6 to 80 fermions held together by a Gaussian well

N identical fermions move in the three-dimensional continuum at zero total momentum, with H = Σpᵢ²/2m + Σv(rᵢⱼ) over all pairs and v(r) = −8 exp(−r²). Units are ħ = m = 1. They have four spin states. Bound the bottom E of the spectrum when these hold 2 + 2 + 1 + 1, 5 + 5 + 5 + 4, 8 + 8 + 8 + 8 or 20 + 20 + 20 + 20 particles.

Bounds are rounded outwards (lower ones down, upper ones up), with each boson energy in the summary rounded up. Gaps come from the printed numbers.

Pairs. At zero total momentum H is the sum over pairs of ap² + v with a = 2/N (Hall–Post), so an even pair is above that operator's lowest even level, and an odd pair above its lowest odd one (0 if there is none). Even pairs outnumber odd ones by at most Σ(column − row) over the Young diagram whose columns are the spin populations.
Stars. H is also half the sum, over each choice of a central particle, of the others moving independently around it in ap² + v with a = 1/(N − 1) (Lévy-Leblond). They must fill its levels by Pauli's rule. Let Fₙ be the sum of the lowest n states; labels such as 1p count the levels within a partial wave. A spin state with n particles then contributes [(N − n)Fₙ + nFₙ₋₁]/2.
Upper bounds come from determinants of oscillator orbitals, the lowest being exp(−r²/2s), filled in the order x, y, z, xx, xy, xz, yy, …. With Q quanta, their internal kinetic energy is (Q + (3/2)(N − 1))/2s, and their potential energy is a sum of Talmi integrals Iₖ, the means of v in the densities r²ᵏ exp(−r²/2s). As v is concave in r², any tangent α + λr² lies above it, and that solvable problem bounds E from the same side (envelope theory).

N = 2 + 2 + 1 + 1. At a = 1/3 the even and odd levels are at least −3.757 and −1.453. The diagram gives 5, so at least 5 of the 15 pairs are odd, and E ≥ 10 × (−3.757) + 5 × (−1.453) ≥ −44.84. At a = 1/5 the lowest states are at or above −4.595 (1s) and −2.618 (1p ×3), so E ≥ 4 F₂ + 7 F₁ = 4 × (−7.213) + 7 × (−4.595) ≥ −61.02. The determinant has Q = 2 and ⟨H⟩ = 4.75/s + (39/4)I₀ + (9/2)I₁ + (3/4)I₂. At s = 0.153, I₀, I₁, … ≈ −5.360, −4.104, −3.143, so ⟨H⟩ ≈ 31.05 − 73.09 and E ≤ −42.04. The tangent at r = 0.705 has α ≈ −7.286 and λ ≈ 4.867, so E ≤ 15α + 9.5√(12λ) ≤ −36.68.

N = 5 + 5 + 5 + 4. At a = 2/19 the even and odd levels are at least −5.450 and −3.896. The diagram gives −9, so at least 90 of the 171 pairs are odd, and E ≥ 81 × (−5.450) + 90 × (−3.896) ≥ −792.1. At a = 1/18 the lowest states are at or above −6.107 (1s), −4.919 (1p ×3) and −3.881 (2s), so E ≥ 21 F₅ + 15 F₄ + 2 F₃ = 21 × (−24.745) + 15 × (−20.864) + 2 × (−15.945) ≥ −864.5. The determinant has Q = 18 and ⟨H⟩ = 22.5/s + (3783/64)I₀ + (591/8)I₁ + (699/32)I₂ + (45/4)I₃ + (315/64)I₄. At s = 0.0748, I₀, I₁, … ≈ −6.490, −5.646, −4.911, −4.272, −3.716, so ⟨H⟩ ≈ 300.8 − 974.3 and E ≤ −673.5. The tangent at r = 0.583 has α ≈ −7.6304 and λ ≈ 5.6948, so E ≤ 171α + 45√(38λ) ≤ −642.8.

N = 8 + 8 + 8 + 8. At a = 1/16 the even and odd levels are at least −5.999 and −4.749. The diagram gives −64, so at least 280 of the 496 pairs are odd, and E ≥ 216 × (−5.999) + 280 × (−4.749) ≥ −2626. At a = 1/31 the lowest states are at or above −6.538 (1s), −5.605 (1p ×3), −4.758 (2s) and −4.708 (1d ×5), so E ≥ 48 F₈ + 16 F₇ = 48 × (−42.235) + 16 × (−37.527) ≥ −2628. The determinant has Q = 44 and ⟨H⟩ = 45.25/s + (1035/8)I₀ + 201I₁ + (169/4)I₂ + 75I₃ + (387/8)I₄. At s = 0.0557, I₀, I₁, … ≈ −6.828, −6.143, −5.528, −4.974, −4.475, so ⟨H⟩ ≈ 812.4 − 2941.2 and E ≤ −2128. The tangent at r = 0.547 has α ≈ −7.706 and λ ≈ 5.931, so E ≤ 496α + 90.5√(64λ) ≤ −2058.

N = 20 + 20 + 20 + 20. At a = 1/40 the even and odd levels are at least −6.706 and −5.876. The diagram gives −640, so at least 1900 of the 3160 pairs are odd, and E ≥ 1260 × (−6.706) + 1900 × (−5.876) ≥ −19614. At a = 1/79 the lowest states are at or above −7.070 (1s), −6.466 (1p ×3), −5.894 (2s), −5.875 (1d ×5), −5.330 (2p ×3) and −5.298 (1f ×7), so E ≥ 120 F₂₀ + 40 F₁₉ = 120 × (−114.813) + 40 × (−109.515) ≥ −18159. The determinant has Q = 180 and ⟨H⟩ = 149.25/s + ⟨V⟩. At s = 0.0335, ⟨H⟩ ≈ 4455.2 − 19930.8 and E ≤ −15475. The tangent at r = 0.488 has α ≈ −7.806 and λ ≈ 6.305, so E ≤ 3160α + 298.5√(160λ) ≤ −15186.

Summary. The first bound puts every pair in the even level. The gap is between the best lower bound and the upper one, relative to the size of the lower bound.
N | no Pauli rule | parity | stars | upper bound | gap
2 + 2 + 1 + 1 | −56.36 | −44.84 | −61.02 | −42.04 | 6.2% (parity)
5 + 5 + 5 + 4 | −932.0 | −792.1 | −864.5 | −673.5 | 15% (parity)
8 + 8 + 8 + 8 | −2976 | −2626 | −2628 | −2128 | 19% (parity)
20 + 20 + 20 + 20 | −21191 | −19614 | −18159 | −15475 | 15% (stars)
Subtracting the energy of a Gaussian state of as many bosons proves that antisymmetry costs at least −44.84 + 56.08 = 11.24 for N = 6, −792.1 + 931.3 = 139.2 for N = 19, −2626 + 2974 = 348 for N = 32 and −18159 + 21189 = 3030 for N = 80.